An electron and a repulsive charge in a three-quarter disc: Temple and Lehmann bounds

In effective atomic units, H = −½∇² + 1/r acts in the 2D continuum region r < 1.5, 0 < φ < 3π/2, with ψ = 0 at r = 1.5 and ψ = 0 on the flat part of the boundary. The wave function is regular at r = 0. Enclose E, the lowest level with the angular factor sin(2φ/3). Levels are counted within that sector.

Bounds, including intermediate ones, are rounded outwards (lower ones down, upper ones up). Gaps and percentages come from the printed numbers.

If E < ρ ≤ E₂, the second level, then (H − E)(H − ρ) ≥ 0. That gives Temple's E ≥ ⟨H⟩ − variance/(ρ − ⟨H⟩) whenever ⟨H⟩ < ρ. Since 1/r ≥ 2/3, and the second level without it is at least 9.476, E₂ ≥ 10.14. Rounding down, take ρ = 10.1.

The angular factor is an eigenfunction of the angular Laplacian with eigenvalue −4/9. Put r = 1.5x and write the radial function as r^(2/3) f(x). On 0 < x < 1,
  Hf = [−6x f″ − 14f′ + 18f]/(27x).
The measure is x^(7/3) dx, and f needs f(1) = 0. The first three basis functions are
  f₁ = 1 − x,  Hf₁ = (32/27)/x − 2/3
  f₂ = x − x²,  Hf₂ = −(14/27)/x + 58/27 − (2/3)x
  f₃ = x² − x³,  Hf₃ = −40/27 + (32/9)x − (2/3)x²
i, j | ⟨fᵢ, fⱼ⟩ | ⟨fᵢ, Hfⱼ⟩ | ⟨Hfᵢ, Hfⱼ⟩
1, 1 | 27/1040 | 29/273 | 4334/8505
1, 2 | 27/1976 | 83/1560 | 4738/22113
2, 2 | 27/3344 | 553/14820 | 16493/63180
1, 3 | 27/3344 | 187/5928 | 71639/442260
2, 3 | 27/5225 | 23/858 | 298769/1200420
3, 3 | 27/7700 | 683/31350 | 184928/660231

Alone, f₁ has ⟨H⟩ = 2320/567 ≈ 4.0917 and variance 2.886. Subtracting 2.886/6.008 ≈ 0.4804 gives E ≥ 3.611.
The 2×2 secular equation ε² − 16.2544ε + 49.4473 ≈ 0 has roots 4.0524 and 12.203 (rounded up), so E ≤ 4.0524. Lehmann's vector, which maximizes the Temple bound, is near
  f = 2f₁ + f₂ = 2 − x − x²,
  Hf = (50/27)/x + 22/27 − (2/3)x,
with ⟨H⟩ = 342364/84483 ≈ 4.052 and variance 2.526. Subtracting 2.526/6.048 ≈ 0.418 gives E ≥ 3.634.
The 3×3 secular equation ε³ − 42.6808ε² + 476.949ε − 1285.97 ≈ 0 has roots 3.9841, 12.167 and 26.531 (rounded up), so E ≤ 3.9841. Lehmann's vector is near
  f = 4f₁ + 11f₂ − 9f₃ = 4 + 7x − 20x² + 9x³,
  Hf = −(26/27)/x + 926/27 − (118/3)x + 6x²,
with ⟨H⟩ ≈ 3.98839 and variance 0.05465. Subtracting 0.05465/6.112 ≈ 0.00894 gives E ≥ 3.97945.

More polynomials close the gap, which is given relative to Δ = E₂ − E ≈ 7.39:
functions | Ritz upper | Temple with Ritz's vector | Lehmann lower | gap/Δ | seconds
1 | 4.10 | 3.61 | 3.61 | 0.066 | 0.001
2 | 4.06 | 3.63 | 3.64 | 0.057 | 0.002
3 | 3.9841 | 3.9719 | 3.9796 | 6.1e-4 | 0.003
4 | 3.9833 | 3.9791 | 3.9813 | 2.7e-4 | 0.004
6 | 3.9831059 | 3.9830995 | 3.9831030 | 3.9e-7 | 0.007
8 | 3.9831057400 | 3.9831057372 | 3.9831057388 | 1.6e-10 | 0.008

The lower bound that each floor gives, with three functions (the last is min Hψ/ψ for a polynomial with one node):
floor | ρ | Lehmann
potential's minimum | 10.14 | 3.97967
local energy | 11.37 | 3.98134
At ρ = 10.1, raising the lower bound from 3.9796 to 3.9831057388 closes 78% of the 3-function gap.

Local-energy bounds on the same level with ∂ψ/∂r = −σψ at r = 1.5:
σ | lower | upper
0 | 1.4102 | 1.4103
0.7 | 1.9788 | 1.9789
7 | 3.4259 | 3.4260
∞ (ψ = 0) | 3.9831 | 3.9832